Pairing of 31 active spin-½ atoms in shells of a circular trap: quasi-spin bounds

Above six frozen levels, the model keeps four levels at ε = 0, 1, 2, 3 (in model units), with room for 7, 8, 9, 10 time-reversed pairs. Of the 31 spin-½ atoms, one in level 1 stays unpaired (seniority 1), and its fixed energy 0 is left out. With p_j pairs in level j, and S₊ = Σ S_j₊ creating a pair in any state,
H = 2 p₂ + 4 p₃ + 6 p₄ − G S₊S₋, G = 0.25.
Bound the lowest energy E in this sector.

Bounds are rounded outwards (lower ones down, upper ones up), and the terms that go into them to the safe side. Gaps come from the printed numbers, unless stated otherwise.

Blocking leaves Ω = 6, 8, 9, 10 places for 15 pairs. The levels are quasi-spins 3, 4, 9/2, 5, with S_j₊S_j₋ = p_j(Ω_j − p_j + 1). The Fermi sea p = (6, 8, 1, 0) gives E ≤ 20 − 0.25·(6·1 + 8·1 + 1·9) = 14.25. The total quasi-spin is ≤ 33/2, so its Casimir gives S₊S₋ ≤ 15·19 = 285 and E ≥ 20 − 0.25·285 = −51.25. The state φ that attains 285 fills each level to 5/11, and has energy (5/11)·112 − 71.25 ≤ −20.3.

Schur complement. The state φ draws 15 of 33 places without replacement, so its energy variance is (15·18/32)·[536/33 − (112/33)²] ≤ 39.86. Orthogonal to φ the quasi-spin is ≤ 31/2, so S₊S₋ ≤ 14·18 and H ≥ 20 − 0.25·252 = −43. With φ's energy rounded down, the lower root of (−20.35 − E)(−43 − E) = 39.86 gives E ≥ −44.7.

Pair vibrations (RPA). Close the lowest two levels, with 14 pairs and energy 16. Let b = S_j₋/√Ω_j above and S_j₊/√Ω_j below. Then b†b is at most the number of excitations and [b, b†] ≤ 1, so Bogoliubov's sum of squares for true bosons, if stable, still bounds H from below. Give the bosons the coupling 0.044, and bound the other 0.206 of G by the Casimir. The modes solve
6/z + 8/(z − 2) + 9/(4 − z) + 10/(6 − z) = 1/0.044.
At z = 3.11 the left side is at most 1.930 + 7.208 + 10.113 + 3.461 < 1/0.044, so this chemical potential is stable, and the roots below that are ≤ 0.26 and 2.81. Their shifts from the closed levels give the zero-point energy, and the extra pair counts at the chemical potential, so E ≥ 16 + 3.11 − (0.26 − 0) − (2.81 − 2) − 0.206·285 ≥ −40.7.

Barta. No off-diagonal element of H is positive, so E is at least the least local energy Hψ/ψ of any ψ > 0. With the amplitude Π x_j^p_j on each placement of the 15 pairs, Hψ/ψ = Σ 2ε_j p_j − G[15 + (Σ p_j/x_j)(Σ (Ω_j − p_j) x_j)]. For x = 1, 0.817, 0.619, 0.511, the five lowest of the 476 fillings p and the highest are
(6, 0, 9, 0): 36 − 0.25·(15 + 20.54·11.646) ≥ −27.56
(0, 0, 9, 6): 72 − 0.25·(15 + 26.282·14.58) ≥ −27.55
(6, 8, 1, 0): 20 − 0.25·(15 + 17.408·10.062) ≥ −27.54
(0, 0, 5, 10): 80 − 0.25·(15 + 27.6471·15.012) ≥ −27.51
(0, 0, 8, 7): 74 − 0.25·(15 + 26.623·14.688) ≥ −27.51
(0, 8, 0, 7): 58 − 0.25·(15 + 23.491·13.104) ≥ −22.71
So E ≥ −27.56.

Two-level pieces. Write H as a sum of three pieces, each with one step of the spectrum and a share of G, so that E is at least the sum of their minima. With q pairs above level k, a piece is tridiagonal in q, for two quasi-spins that Perron–Frobenius makes maximal.
k | piece | quasi-spins | q | lowest ≥
1 | 2 q − 0.07 S₊S₋ | 3, 27/2 | 9 to 15 | 2.49
2 | 2 q − 0.0975 S₊S₋ | 7, 19/2 | 1 to 15 | −13.10
3 | 2 q − 0.0825 S₊S₋ | 23/2, 5 | 0 to 10 | −16.90
Piece 1 has diagonal (5.61, 6.7, 8.07, 9.72, 11.65, 13.86, 16.35) and off-diagonal −0.07·(√1080, √1870, 48, √2340, √1960, √1170). Shifted by −2.49, its pivots are 3.12, 2.51, 1.93, 1.40, 0.944, 1.19, 9.1 > 0.
Summing all three, E ≥ −27.51.

The projected BCS state (S₁₊ + 0.78 S₂₊ + 0.61 S₃₊ + 0.48 S₄₊)¹⁵|blocked⟩/15! has a squared norm of about 12174, the t¹⁵ coefficient of (1 + t)⁶ (1 + 0.6084 t)⁸ (1 + 0.3721 t)⁹ (1 + 0.2304 t)¹⁰. It has ⟨p⟩ ≈ 3.97, 4.31, 3.72, 3.00 and, from unrounded values, Σ 2ε_j⟨p_j⟩ ≤ 41.5087 and ⟨S₊S₋⟩ ≥ 266.5462, so E ≤ 41.5087 − 0.25·266.5462 ≤ −25.127. Barta's least and greatest local energies Hψ/ψ for a converged ψ > 0 (476 components, 20 ms) give −25.131 ≤ E ≤ −25.130, with ⟨p⟩ ≈ 3.97, 4.33, 3.71, 2.99. That upper bound is a gain of 39.38 on the sea, of which this projected state misses 0.0076%.

The column G = 0.25 gives the gap from each lower bound above to −25.130, as a share of that gain. The other two use their own gains, and retuned, unrounded bounds.
method | G = 0.0625 | G = 0.25 | G = 1 | time
Casimir | 908% | 66% | 13% | <1 ms
Schur | 863% | 50% | 1.8% | <1 ms
bosons | 255% | 40% | 8.2% | 50 ms
Barta | 160% | 6.2% | 0.30% | 30 ms
two-level pieces | 167% | 6.0% | 0.27% | 30 ms